Anticommutation bounds for the Kitaev model on a trivalent cage of 3 triangles, 3 quadrilaterals, 1 hexagon and 3 heptagons

With Pauli matrices X, Y, Z on 16 sites, H is the sum of
−XᵢXⱼ on i–j = 1–5, 2–10, 3–4, 6–16, 7–9, 8–11, 12–13, 14–15
−3YᵢYⱼ on i–j = 1–4, 2–3, 5–6, 7–8, 9–10, 11–12, 13–14, 15–16
−2ZᵢZⱼ on i–j = 1–2, 3–13, 4–5, 6–7, 8–9, 10–11, 12–15, 14–16
Bound its lowest eigenvalue E₀.

Bounds are rounded outwards (lower ones down, upper ones up). Percentages come from the printed bounds.

The 24 terms alone give E₀ ≥ −8×1 − 8×3 − 8×2 = −48. If strings P anticommute in pairs, (Σ cP)² = Σ c². Split H into such groups, and add up their minima:
  −X₁X₅ − 3Y₅Y₆ − 2Z₄Z₅ ≥ −√14
  −X₂X₁₀ − 3Y₉Y₁₀ − 2Z₁₀Z₁₁ ≥ −√14
  −X₃X₄ − 3Y₂Y₃ − 2Z₃Z₁₃ ≥ −√14
  −X₆X₁₆ − 3Y₁₅Y₁₆ − 2Z₁₄Z₁₆ ≥ −√14
  −X₇X₉ − 2Z₆Z₇ ≥ −√5
  −X₈X₁₁ − 3Y₇Y₈ − 2Z₈Z₉ ≥ −√14
  −X₁₂X₁₃ − 3Y₁₁Y₁₂ − 2Z₁₂Z₁₅ ≥ −√14
  −X₁₄X₁₅ − 3Y₁₃Y₁₄ ≥ −√10
  −3Y₁Y₄ − 2Z₁Z₂ ≥ −√13
So E₀ ≥ −6×√14 − √5 − √10 − √13 ≥ −31.454.

Halving some terms between two groups does better:
  −0.5X₁X₅ − 1.5Y₁Y₄ − Z₁Z₂ ≥ −√3.5
  −0.5X₁X₅ − 1.5Y₅Y₆ − Z₄Z₅ ≥ −√3.5
  −0.5X₂X₁₀ − 1.5Y₂Y₃ − Z₁Z₂ ≥ −√3.5
  −0.5X₂X₁₀ − 1.5Y₉Y₁₀ − Z₁₀Z₁₁ ≥ −√3.5
  −0.5X₃X₄ − 1.5Y₁Y₄ − Z₄Z₅ ≥ −√3.5
  −0.5X₃X₄ − 1.5Y₂Y₃ − Z₃Z₁₃ ≥ −√3.5
  −0.5X₆X₁₆ − 1.5Y₅Y₆ − Z₆Z₇ ≥ −√3.5
  −0.5X₆X₁₆ − 1.5Y₁₅Y₁₆ − Z₁₄Z₁₆ ≥ −√3.5
  −0.5X₇X₉ − 1.5Y₇Y₈ − Z₆Z₇ ≥ −√3.5
  −0.5X₇X₉ − 1.5Y₉Y₁₀ − Z₈Z₉ ≥ −√3.5
  −0.5X₈X₁₁ − 1.5Y₇Y₈ − Z₈Z₉ ≥ −√3.5
  −0.5X₈X₁₁ − 1.5Y₁₁Y₁₂ − Z₁₀Z₁₁ ≥ −√3.5
  −0.5X₁₂X₁₃ − 1.5Y₁₁Y₁₂ − Z₁₂Z₁₅ ≥ −√3.5
  −0.5X₁₂X₁₃ − 1.5Y₁₃Y₁₄ − Z₃Z₁₃ ≥ −√3.5
  −0.5X₁₄X₁₅ − 1.5Y₁₃Y₁₄ − Z₁₄Z₁₆ ≥ −√3.5
  −0.5X₁₄X₁₅ − 1.5Y₁₅Y₁₆ − Z₁₂Z₁₅ ≥ −√3.5
So E₀ ≥ −16×√3.5 ≥ −29.934.

From above, take a stabilizer state with Y₁Y₄ = Y₂Y₃ = Y₅Y₆ = Y₇Y₈ = Y₉Y₁₀ = Y₁₁Y₁₂ = Y₁₃Y₁₄ = Y₁₅Y₁₆ = +1. The other 16 terms average 0, as each anticommutes with one of these (X₁X₅ with Y₁Y₄, X₂X₁₀ with Y₂Y₃, X₃X₄ with Y₁Y₄, X₆X₁₆ with Y₅Y₆, X₇X₉ with Y₇Y₈, X₈X₁₁ with Y₇Y₈, X₁₂X₁₃ with Y₁₁Y₁₂, X₁₄X₁₅ with Y₁₃Y₁₄, …). So E₀ ≤ −8×3 = −24.

A Lanczos vector on 65,536 states certifies E₀ ≤ −27.80484. Relative to that upper bound, the groups are 7.7% off and the stabilizer state 14%. A moment bound minimizes ⟨H⟩ requiring only ⟨O†O⟩ ≥ 0, for O in the span of 1 and:
  the 48 single Paulis (24 moments after symmetry): no gain over −48
  the 24 terms, knowing only which anticommute (Lovász): E₀ ≥ −29.934, 7.7% off
  the terms, with their true products (252 moments): E₀ ≥ −29.934, 7.7% off
  + all strings on a site or bond (402 moments, 0.1 s): E₀ ≥ −29.934, 7.7% off
  + products of touching terms (1185 moments, 0.9 s): E₀ ≥ −28.053, 0.89% off

Uncertified means of each type of term:
term | Lovász | last relaxation | a ground state
XX | 0.267 | 0.241 | 0.216
YY | 0.802 | 0.811 | 0.830
ZZ | 0.535 | 0.417 | 0.385